Temple and Lehmann bounds for the cut-off Coulomb potential in two dimensions, |m| = 1

In the continuum in two dimensions, H = −½∇² + V(r) in atomic units, with V(r) = −1/(r + 0.25). Bound the lowest level E with |m| = 1, using N-term polynomials in r times r^(3/2) e^(−0.5r) or in r² times r^(3/2) e^(−0.07r²) as reduced radial functions. Errors are relative to the binding energy.

Bounds are rounded outwards (lower ones down, upper ones up), and Temple's parameter ρ is rounded down. Errors and the gap come from the printed numbers.

Temple's bound, E ≥ ⟨H⟩ − σ²/(ρ − ⟨H⟩) with σ² = ⟨H²⟩ − ⟨H⟩², follows from (H − E)(H − ρ) ≥ 0. It needs a ρ above ⟨H⟩ and no higher than the rest of this sector's spectrum. Interval arithmetic shows V ≥ −0.00508 − 0.93/r. That Coulomb potential, a constant plus ½[−b/r] with b = 1.86, adds ½[−b²/(2n + 3)²] to that constant for n nodes. It therefore has its second level at −0.00508 + ½[−(1.86/5)²] ≈ −0.07427, so take ρ = −0.075. For reference, node counting gives −0.17468487 < E < −0.17468486. The tables give the N-term Ritz upper bound, that state's variance and Temple bound, and Lehmann's lower bound. Brackets give errors from the middle of the node count's interval.

For u = r^(3/2) e^(−0.5r), Hu/u = 0.75/r − 0.125 − 1/(0.25 + r). ⟨1/r⟩ = 1/3 ≈ 0.333333 and ⟨1/(0.25 + r)⟩ ≈ 0.298591, so ⟨H⟩ ≈ −0.173591. The square is 0.5625/r² − 0.1875/r + 0.015625 − 1.5/(r(0.25 + r)) + 0.25/(0.25 + r) + 1/(0.25 + r)², so ⟨H²⟩ ≈ 0.093750 − 0.062500 + 0.015625 − 0.208451 + 0.074648 + 0.118311 ≈ 0.031383 and σ² ≈ 0.001249. Temple subtracts 0.001249/0.09859 ≈ 0.01267.
With u normalized and ru added, the matrices of 1, H and H² are S ≈ [[1, 4], [4, 20]], H ≈ [[−0.173591, −0.675352], [−0.675352, −2.76866]] and G ≈ [[0.0313828, 0.11162], [0.11162, 0.507658]]. From the unrounded entries, Ritz's equation is λ² + 0.2094184λ + 0.006128879 ≈ 0. Lehmann's bound, the best Temple bound in the span, is the root below ρ of det(G − ρH − λ(H − ρS)), here λ² − 0.4494459λ − 0.1133454 ≈ 0.
N | Ritz | its σ² | its Temple bound | Lehmann
1 | −0.1735 (0.68%) | 0.00125 | −0.187 (7.0%) | −0.187 (7.0%)
2 | −0.17424 (0.25%) | 0.001962 | −0.195 (12%) | −0.1801 (3.1%)
3 | −0.17445 (0.13%) | 0.00126 | −0.188 (7.6%) | −0.1797 (2.9%)
4 | −0.174595 (0.051%) | 0.000728 | −0.1820 (4.2%) | −0.1772 (1.4%)
6 | −0.174666 (0.011%) | 0.000283 | −0.1776 (1.7%) | −0.1758 (0.64%)
8 | −0.1746792 (0.0032%) | 0.000131 | −0.1760 (0.75%) | −0.17519 (0.29%)
At N = 8 (2.2 s), the Ritz state's innermost 1% of probability carries 96% of σ², and its outermost 1% carries under 1%. The node count's ρ = −0.069 would take Lehmann's bound to −0.174782 (0.056%).

For u = r^(3/2) e^(−0.07r²), Hu/u = 0.28 − 0.0098r² − 1/(0.25 + r). ⟨r²⟩ = 100/7 ≈ 14.2857 and ⟨1/(0.25 + r)⟩ ≈ 0.301037, so ⟨H⟩ ≈ −0.161037. The square is 0.0784 − 0.005488r² + 0.00009604r⁴ − 0.56/(0.25 + r) + 0.0196r²/(0.25 + r) + 1/(0.25 + r)², so ⟨H²⟩ ≈ 0.07840000 − 0.07840000 + 0.02940000 − 0.16858074 + 0.06510388 + 0.10777730 ≈ 0.03370044 and σ² ≈ 0.007768. Temple subtracts 0.007768/0.08604 ≈ 0.09028.
Adding r²u gives S ≈ [[1, 14.2857], [14.2857, 306.122]], H ≈ [[−0.161037, −2.32163], [−2.32163, −31.5078]] and G ≈ [[0.0337004, 0.447753], [0.447753, 7.62338]]. From the unrounded entries, Ritz's equation is λ² + 0.141832λ − 0.00309705 ≈ 0. Lehmann's is λ² + 0.0565086λ − 0.0469704 ≈ 0.
N | Ritz | its σ² | its Temple bound | Lehmann
1 | −0.161 (7.8%) | 0.00777 | −0.252 (44%) | −0.252 (44%)
2 | −0.161 (7.8%) | 0.00768 | −0.251 (44%) | −0.247 (41%)
3 | −0.1707 (2.3%) | 0.00488 | −0.222 (27%) | −0.209 (20%)
4 | −0.1709 (2.2%) | 0.00478 | −0.221 (27%) | −0.209 (20%)
6 | −0.1730 (0.96%) | 0.00342 | −0.208 (19%) | −0.197 (13%)
8 | −0.17381 (0.50%) | 0.00259 | −0.201 (15%) | −0.191 (9.3%)
At N = 8 (2.3 s), the Ritz state's innermost 1% of probability carries 65% of σ², and its outermost 1% carries 2%.

With ρ = −0.075, the tables give at best −0.17519 ≤ E ≤ −0.1746792, a gap of 0.29%.